Handy–Bessis bounds for the well exp(3x) + 3 exp(2x) + 15 exp(x) + 12 exp(−x) + 2 exp(−2x)

A particle on the whole line has H = ½p² + V, with V = exp(3x) + 3 exp(2x) + 15 exp(x) + 12 exp(−x) + 2 exp(−2x) and ħ = m = 1. Bound the lowest level, E₀.

Bounds, including derived ones, are rounded outwards (lower ones down, upper ones up). Widths and widening factors come from the printed numbers.

In z = eˣ the potential is z³ + 3z² + 15z + 12z⁻¹ + 2z⁻², and a prime is d/dx = z d/dz. The lowest state has no node, so μₜ = ∫zᵗψ dx are the moments of a positive measure. For a test function h, (H − E)h = R with
  R = −0.5h″ + (z³ + 3z² + 15z + 12z⁻¹ + 2z⁻² − E)h.
At E = E₀, ∫Rψ dx = 0. Taking h = zᵗ for any integer t gives
  μₜ₊₃ + 3μₜ₊₂ + 15μₜ₊₁ − [0.5t² + E]μₜ + 12μₜ₋₁ + 2μₜ₋₂ = 0
With μ₀ = 1, in terms of E, μ₁, μ₋₁, μ₂ and μ₋₂,
  μ₃ = E − 15μ₁ − 12μ₋₁ − 3μ₂ − 2μ₋₂
  μ₋₃ = −7.5 − 1.5μ₁ + 0.25μ₋₁ + 0.5Eμ₋₁ − 0.5μ₂ − 6μ₋₂
  μ₄ = −12 − 3E + 45.5μ₁ + Eμ₁ + 34μ₋₁ − 6μ₂ + 6μ₋₂
  μ₋₄ = 43.5 + 8.5μ₁ − 9μ₋₁ − 3Eμ₋₁ + 3μ₂ + 37μ₋₂ + 0.5Eμ₋₂

Their Hankel matrix must be positive, also when weighted by z. Where that fails, some h has R > 0, which the integral above forbids at E₀. At E = 34,
  h = 30z² − 130z + 188 − 85z⁻¹ + 10z⁻² + z⁻³
  h″ = 120z² − 130z − 85z⁻¹ + 40z⁻² + 9z⁻³
  R = 30z⁵ − 40z⁴ + 248z³ − 2551z² + 7420z − 9136 + 5081.5z⁻¹ − 989z⁻² − 88.5z⁻³ + 32z⁻⁴ + 2z⁻⁵
R is positive for z > 0, with minimum 3.5 at z ≈ 0.872. As h > 0 too, the local energy E + R/h exceeds E, and E₀ > 34 (Barta).
At E = 38,
  h = 2000z³ − 14000z² + 37600z − 47100 + 27700z⁻¹ − 7600z⁻² + 800z⁻³ + z⁻⁴
  h″ = 18000z³ − 56000z² + 37600z + 27700z⁻¹ − 30400z⁻² + 7200z⁻³ + 16z⁻⁴
  R = 2000z⁶ − 8000z⁵ + 25600z⁴ − 229300z³ + 1034400z² − 2242600z + 2606500 − 1668049z⁻¹ + 554203z⁻² − 69785z⁻³ − 5646z⁻⁴ + 1612z⁻⁵ + 2z⁻⁶
R is positive for z > 0, with minimum 22 at z ≈ 0.566. Here h changes sign at z ≈ 0.448 and 1.68. Kept only where h < 0, so that hR < 0, the test function is a trial state of energy below E, so E₀ < 38.
The table has the best bounds found as more moments are used, each with an exactly checked h. Diagonalization guides the search for E. The interval's width is relative to the first excitation energy, E₁ − E₀ ≈ 7.59.

moments | matrix size | E₀ | width | seconds
z⁻³ to z³ | 4 | ≥ 32.3 | — | 0.03
z⁻⁴ to z⁴ | 5 | ≥ 32.6 | — | 0.04
z⁻⁵ to z⁵ | 6 | ≥ 34.6 | — | 0.04
z⁻⁶ to z⁶ | 7 | [34.8, 37.6] | 0.37 | 0.06
z⁻⁷ to z⁷ | 8 | [35.72, 37.4] | 0.22 | 0.06
z⁻⁸ to z⁸ | 9 | [35.81, 36.34] | 0.070 | 0.09
z⁻¹⁰ to z¹⁰ | 11 | [36.06, 36.159] | 0.013 | 0.1
z⁻¹² to z¹² | 13 | [36.111, 36.127] | 0.0021 | 0.2
z⁻¹⁴ to z¹⁴ | 15 | [36.1183, 36.1210] | 3.6×10⁻⁴ | 0.3
z⁻¹⁶ to z¹⁶ | 17 | [36.11932, 36.11982] | 6.6×10⁻⁵ | 0.4

With moments from z⁻⁸ to z⁸: leaving out the matrix weighted by z widens the interval to [35.4, 38.6], by a factor of 6.0.

Let E* be the lowest level for V = exp(3x) + 1.5 exp(2x) + 15 exp(x) + 12 exp(−x) + 2 exp(−2x). With test functions h,
  R = −0.5h″ + (z³ + 1.5z² + 15z + 12z⁻¹ + 2z⁻² − E)h
  μₜ₊₃ + 1.5μₜ₊₂ + 15μₜ₊₁ − [0.5t² + E]μₜ + 12μₜ₋₁ + 2μₜ₋₂ = 0
  μ₃ = E − 15μ₁ − 12μ₋₁ − 1.5μ₂ − 2μ₋₂
  μ₋₃ = −7.5 − 0.75μ₁ + 0.25μ₋₁ + 0.5Eμ₋₁ − 0.5μ₂ − 6μ₋₂
  μ₄ = −12 − 1.5E + 23μ₁ + Eμ₁ + 16μ₋₁ − 12.75μ₂ + 3μ₋₂
At E = 33,
  h = 30z² − 150z + 244 − 127z⁻¹ + 20z⁻² + z⁻³
  h″ = 120z² − 150z − 127z⁻¹ + 80z⁻² + 9z⁻³
  R = 30z⁵ − 105z⁴ + 469z³ − 3061z² + 8874.5z − 11666 + 7184z⁻¹ − 1721z⁻² − 51.5z⁻³ + 52z⁻⁴ + 2z⁻⁵
R is positive for z > 0, with minimum 1.8 at z ≈ 0.884. Also h > 0, so E* > 33.
At E = 37,
  h = 400z³ − 3000z² + 8560z − 11220 + 6800z⁻¹ − 1900z⁻² + 200z⁻³ + z⁻⁴
  h″ = 3600z³ − 12000z² + 8560z + 6800z⁻¹ − 7600z⁻² + 1800z⁻³ + 16z⁻⁴
  R = 400z⁶ − 2400z⁵ + 10060z⁴ − 59980z³ + 240170z² − 516200z + 611210 − 400719z⁻¹ + 136261.5z⁻² − 17485z⁻³ − 1445z⁻⁴ + 412z⁻⁵ + 2z⁻⁶
R is positive for z > 0, with minimum 8.9 at z ≈ 0.583. Here h changes sign at z ≈ 0.463 and 1.64, so E* < 37.
Moments from z⁻¹⁶ to z¹⁶ put E* in [34.80818, 34.80866], and E* − E₀ in [−1.31164, −1.31066].